A ring of 21 squares around 1/6 of a flux quantum

· · A B C ·
D E F G H I
J ○ K L M N
O ○ ○ ○ P ·
Q R S T U ·

A flux f = 1/6 threads the hole ○, and the lettered unit squares are field-free, with Neumann walls. Bound the lowest eigenvalue λ₁ of the continuum magnetic Laplacian.

Bounds, including those on the difference between two levels, are rounded outwards (lower ones down, upper ones up). Gaps and that difference come from the printed bounds.

For an upper bound, let ψ have constant modulus, and let its phase change only across the strips from the hole to the outside: E, J, O, P, R, S and T of length 1; AFK and BGL of length 3; KLMN of length 4. They cross at right angles in K and L, and add like resistors, to Σ1/length = 95/12, so λ₁ ≤ (π/3)²/(21×95/12) ≤ 0.00660.

From below, split ψ into its means on the squares and a remainder, which costs at least π². That gives 1/λ₁ ≤ 1/a + 1/π², where a is the lowest level of the squares' graph Laplacian, with the phase π/3 on QR. Less 0.00422, that matrix has these Gaussian pivots:

square | neighbours | diagonal | pivot
A | B F | 1.99578 | 1.996
B | A C G | 2.99578 | 2.495
C | B H | 1.99578 | 1.595
D | E J | 1.99578 | 1.996
E | D F | 1.99578 | 1.495
F | A E G K | 3.99578 | 2.700
G | B F H L | 3.99578 | 2.914
H | C G I M | 3.99578 | 2.774
I | H N | 1.99578 | 1.635
J | D O | 1.99578 | 1.274
K | F L | 1.99578 | 1.503
L | G K M | 2.99578 | 1.573
M | H L N P | 3.99578 | 2.480
N | I M | 1.99578 | 0.636
O | J Q | 1.99578 | 1.149
P | M U | 1.99578 | 1.103
Q | O R | 1.99578 | 1.105
R | Q S | 1.99578 | 1.090
S | R T | 1.99578 | 1.079
T | S U | 1.99578 | 1.069
U | P T | 1.99578 | 0.00017

All 21 are positive, so a > 0.00422 and λ₁ ≥ 0.00421. On Crouzeix–Raviart triangles of diameter h:

h | edges | Liu's bound | linear Ritz | gap/Ritz | time
1 | 142 | 0.00461 | 0.00556 | 17% | 20 ms
1/2 | 536 | 0.00484 | 0.00523 | 7.5% | 50 ms
1/4 | 2080 | 0.00494 | 0.00510 | 3.1% | 0.1 s
1/8 | 8192 | 0.004992 | 0.005052 | 1.2% | 0.5 s

Given Liu's bound on a higher level, Lehmann–Goerisch with quartic elements encloses two.

f | graph bound | given | λ₁ | λ₂ | strips' bound
1/16 | 0.000602 | λ₃ ≥ 0.298 | 0.0007165 to 0.0007166 | 0.1544 to 0.1545 | π²/10640 ≤ 0.000928
1/8 | 0.00238 | λ₃ ≥ 0.31 | 0.002846 to 0.002847 | 0.1450 to 0.1451 | π²/2660 ≤ 0.00372
1/6 | 0.00421 | λ₃ ≥ 0.322 | 0.005021 to 0.005022 | 0.1368 to 0.1369 | 4π²/5985 ≤ 0.00660
1/4 | 0.00926 | λ₃ ≥ 0.349 | 0.01100 to 0.01101 | 0.1186 to 0.1187 | π²/665 ≤ 0.0149
3/8 | 0.0189 | λ₃ ≥ 0.392 | 0.02258 to 0.02260 | 0.09317 to 0.09318 | 9π²/2660 ≤ 0.0334
7/16 | 0.0233 | λ₃ ≥ 0.409 | 0.02769 to 0.02770 | 0.08436 to 0.08437 | 7π²/1520 ≤ 0.0455
1/2 | 0.0252 | λ₃ ≥ 0.416 | 0.02984 to 0.02985 | 0.08095 to 0.08096 | 4π²/665 ≤ 0.0594

At f = 1/2 they avoid crossing by 0.0511 to 0.0512, and the lower quartic state has these probabilities, in percent and uncertified:

  ·   · 7.0 7.4 7.6   ·
3.3 4.9 6.6 7.1 7.3 7.4
1.9   ○ 6.8 6.9 6.7 7.1
0.7   ○   ○   ○ 5.0   ·
0.1 0.1 0.7 2.0 3.4   ·